The transverse-field Ising model on a gyroelongated hexagonal bipyramid, at Γ = 2

With Pauli matrices on 14 sites, H = C − Γ Σ Xᵢ and C = Σ J ZᵢZⱼ over 36 bonds:
J = 2 on 1–7, 2–8, 2–9, 3–10, 4–10, 5–11, 5–12, 6–7
J = 1 on 1–6, 1–8, 1–13, 3–4, 3–9, 3–13, 4–11, 4–13, 6–12, 6–13, 8–9, 8–14, 9–14, 11–12, 11–14, 12–14
J = −1 on 1–2, 2–3, 2–13, 4–5, 5–6, 5–13, 7–8, 7–12, 7–14, 9–10, 10–11, 10–14
Bound the lowest energy E₀.

Bounds are rounded outwards (lower ones down, upper ones up), and the values g(b) are rounded down before they are summed. Errors come from the printed bounds.

C is least, −28, in 2 configurations, such as {7…13} down, which frustrates 1–6, 2–13, 3–4, 5–13, 7–14, 8–9, 10–14, 11–12. So −28 − 14×2 = −56 ≤ E₀ ≤ −28. Give each site half of its bonds' energy, of size at most ½Σ|J|. Xᵢ anticommutes with that, so E₀ ≥ −10×√(2² + 3²) − 4×√(2² + 3.5²) ≥ −52.181. That ignores frustration. Sharing out only 0.5C, and bounding the rest by C's minimum, E₀ ≥ −0.5×28 − 10×√(2² + 1.5²) − 4×√(2² + 1.75²) ≥ −49.631.

No off-diagonal element is positive, so E₀ ≥ min Hψ/ψ over configurations, for any ψ > 0 (Barta). Take ψ = r^(C/2) with r = 0.8264. If flipping site i raises C by 2bᵢ, then Hψ/ψ = Σ g(bᵢ) with g(b) = −b/2 − 2×0.8264ᵇ, which is at least −4.027 at b = 7, −3.638 at 6, −3.271 at 5, −2.933 at 4, −2.629 at 3, −2.366 at 2, −2.153 at 1, −2 at 0, −1.921 at −1, −1.929 at −2, −2.044 at −3, −2.289 at −4, −2.689 at −5, −3.279 at −6, −4.098 at −7. The worst configuration at 7 of the 28 values of C:
C | configurations | down spins of the worst | Hψ/ψ
−28 | 2 | {7…13} | 4g(5) + 8g(4) + 2g(2) ≥ −41.28
−24 | 4 | {1…6} | 2g(7) + 2g(5) + 4g(4) + 5g(2) + g(−2) ≥ −40.087
−20 | 42 | {1…6,13} | 4g(7) + 8g(2) + 2g(−2) ≥ −38.894
−6 | 1336 | {1,2,3,4,6,13} | 3g(7) + 4g(2) + 2g(0) + 3g(−2) + g(−4) + g(−7) ≥ −37.719
4 | 1656 | {1…7,10} | 2g(5) + g(2) + 8g(0) + g(−6) + 2g(−7) ≥ −36.383
12 | 346 | {7,10,13} | 5g(2) + 2g(1) + 2g(−3) + 5g(−6) ≥ −36.619
36 | 2 | {1,3,4,6,7,10,13} | 8g(−4) + 2g(−6) + 4g(−7) ≥ −41.262
The other 21 values of C give at least −38.903, so Barta's bound is E₀ ≥ −41.28.

The eigenvector certifies −35.94104 ≤ E₀ ≤ −35.94103. It has mean X ≈ 0.61, and weight ≈ 0.23 on the 2 minima of C. Optimized Barta and Rayleigh bounds, with sizes counted after symmetry, and errors from that upper end relative to the 7.94103 that it gains below −28:
  log ψ ∝ C (1 parameter): −41.276 (67%) and −34.833 (14%)
  a weight per bond (6 parameters): −37.631 (21%) and −35.456 (6.1%)
  + ZᵢZⱼ at distance 2 (14 parameters, 0.2 s): −36.807 (11%) and −35.838 (1.3%)
  + all ZᵢZⱼ (17 parameters, 0.1 s): −36.667 (9.1%) and −35.856 (1.1%)
  + any function of each bᵢ (30 parameters, 0.6 s): −36.325 (4.8%) and −35.895 (0.58%)
Minimizing ⟨H⟩ subject only to ⟨O†O⟩ ≥ 0 needs no enumeration. It gives −36.968 (13%; 54 moments) with O spanned by 1 and single Paulis, −36.968 (13%; 176 moments, 0.1 s) with bond ZZ too and −36.057 (1.5%; 1590 moments, 5 s) with all bond strings.

The two simple lower bounds at other fields, each retuned, with wC shared out among the sites and the rest bounded by C's minimum:
Γ | w | anticommutation ≥ | r | Barta ≥ | E₀ ≤
0.25 | 0.05 | −30.74 | 0.596 | −28.51 | −28.11
1 | 0.25 | −38.82 | 0.7461 | −32.52 | −29.91
3 | 0.8 | −60.44 | 0.8689 | −52.16 | −46.84
10 | 1 | −146.79 | 0.9531 | −143.65 | −141.46